Quantum bond vibrations in an acyclic C₁₄H₁₆⁺ skeleton

In a Su–Schrieffer–Heeger model without Coulomb terms, 13 π electrons in all, each of spin ½, move on 14 carbon atoms, bonded along 1–2–3–4–5–6–7–8–9–10–11–12, 7–14, 8–13. The one-electron matrix h has −t on each of the 13 bonds, and each t is the coordinate of its own untruncated oscillator, with the potential (t − 1)²/κ and the quantum ω. In units of an unstrained bond's hopping, κ = 0.6 and ω = 0.1. Enclose the ground energy E, counted from the free oscillators' zero-point energy.

Bounds are rounded outwards (lower ones down, upper ones up), and both terms of a bond's energy are rounded so as to lower it. The tables' gaps come from the printed numbers.

At t = 1, det(x + h) = (x³ + x² − 2x − 1)(x³ − x² − 2x + 1)(x⁸ − 8x⁶ + 18x⁴ − 11x² + 1). The occupied Hückel levels are −2.143, −1.802, −1.583, −1.247, −0.890, −0.445, −0.331, the last singly, which give −16.551. A Lewis structure that doubles 1–2, 3–4, 5–6, 7–14, 8–13, 9–10, at t = 1.6, gives E ≤ −6·2.6 = −15.6.

At any geometry the electrons' energy is at least −tr|X| − μ, with X = h − μ, and tr|X| ≤ tr(A + XA⁻¹X)/2 for every matrix A > 0. That is quadratic in the t's, so H lies above a set of softened harmonic oscillators. For μ = 0 and a diagonal A, each atom adds −A/2. A bond gains −ct², with c the mean of 1/A on its two atoms, and its ground energy is −c/(1 − κc) + (ω/2)(√(1 − κc) − 1).
A = 2, as in McClelland's bound, gives E ≥ −14·1 − 13(0.7143 + 0.0082) = −23.3925. Better, take A = 1.5 on the four atoms with one bond, 2 on the eight atoms with two bonds and 2.4 on the two atoms with three bonds:
two bonds of type 1–2: c = 7/12, 1 − κc = 13/20, energy −0.8975 − 0.0097
two bonds of type 1–3: c = 13/24, 1 − κc = 27/40, energy −0.8025 − 0.009
six bonds of type 2–2: c = 1/2, 1 − κc = 7/10, energy −0.7143 − 0.0082
two bonds of type 2–3: c = 11/24, 1 − κc = 29/40, energy −0.6322 − 0.0075
one bond of type 3–3: c = 5/12, 1 − κc = 3/4, energy −0.5556 − 0.0067
So E ≥ −(4·1.5 + 8·2 + 2·2.4)/2 − 2·0.9072 − 2·0.8115 − 6·0.7225 − 2·0.6397 − 1·0.5623 = −23.0141.

From above, relaxing the bonds to t = 1 + κp, with p the bond order, moves the levels to −2.86, −2.49, −2.20, −1.77, −1.32, −0.78, −0.53, at an elastic cost of 3.430. From the unrounded levels, that determinant gives E ≤ −19.933, and mixing in states with one phonon and one electron–hole pair gives E ≤ −19.970 (30 ms). The tables give upper minus lower bound relative to the upper bound's gain over Hückel, here 3.419. The choice A = |X|, with μ at the Fermi level, makes the inequality exact at one geometry, but here μ lies on the half-filled level, so |X| is singular. The first two rows are worked above, and the last bound is a separate certificate with a full matrix A.
A | E ≥ | gap
a number | −23.3925 | 100%
by number of bonds | −23.0141 | 89%
optimized (10 ms) | −20.302 | 9.7%

The optimized A leaves frequencies of 0.34, 0.40, 0.46, 0.47, 0.52, 0.60, 0.64, 0.74, 0.78, 0.80, 0.82, 0.83, 0.85 times ω. Against the determinant it loses 0.369, 36% of that in the potential's minimum and 64% in zero-point energy, while the phonon admixture gains 0.037. Uncertified:
bonds | relaxed t | mean t in the lower bound
1–2 | 1.50 | 1.50
2–3 | 1.30 | 1.29
3–4, 5–6 | 1.40 | 1.42
4–5 | 1.35 | 1.33
6–7 | 1.30 | 1.28
7–8 | 1.20 | 1.20
7–14 | 1.45 | 1.46
8–9 | 1.23 | 1.24
8–13 | 1.51 | 1.49
9–10 | 1.51 | 1.48
10–11 | 1.24 | 1.26
11–12 | 1.55 | 1.53

one change | range of relaxed t | E ≥, optimized A | E ≤ | gap
ω = 0.03 | as above | −20.121 | −19.945 | 5.2%
ω = 0.3 | as above | −20.714 | −20.033 | 20%
ω = 0.5 | as above | −21.066 | −20.086 | 28%
ω = 1 | as above | −21.846 | −20.189 | 46%
κ = 0.1 | 1.04 to 1.09 | −17.212 | −17.116 | 17%
κ = 0.2 | 1.07 to 1.18 | −17.835 | −17.683 | 13%
κ = 0.3 | 1.11 to 1.27 | −18.453 | −18.252 | 12%
κ = 1.2 | 1.35 to 2.13 | −24.042 | −23.460 | 8.4%
κ = 1.5 | 1.40 to 2.43 | −25.948 | −25.227 | 8.3%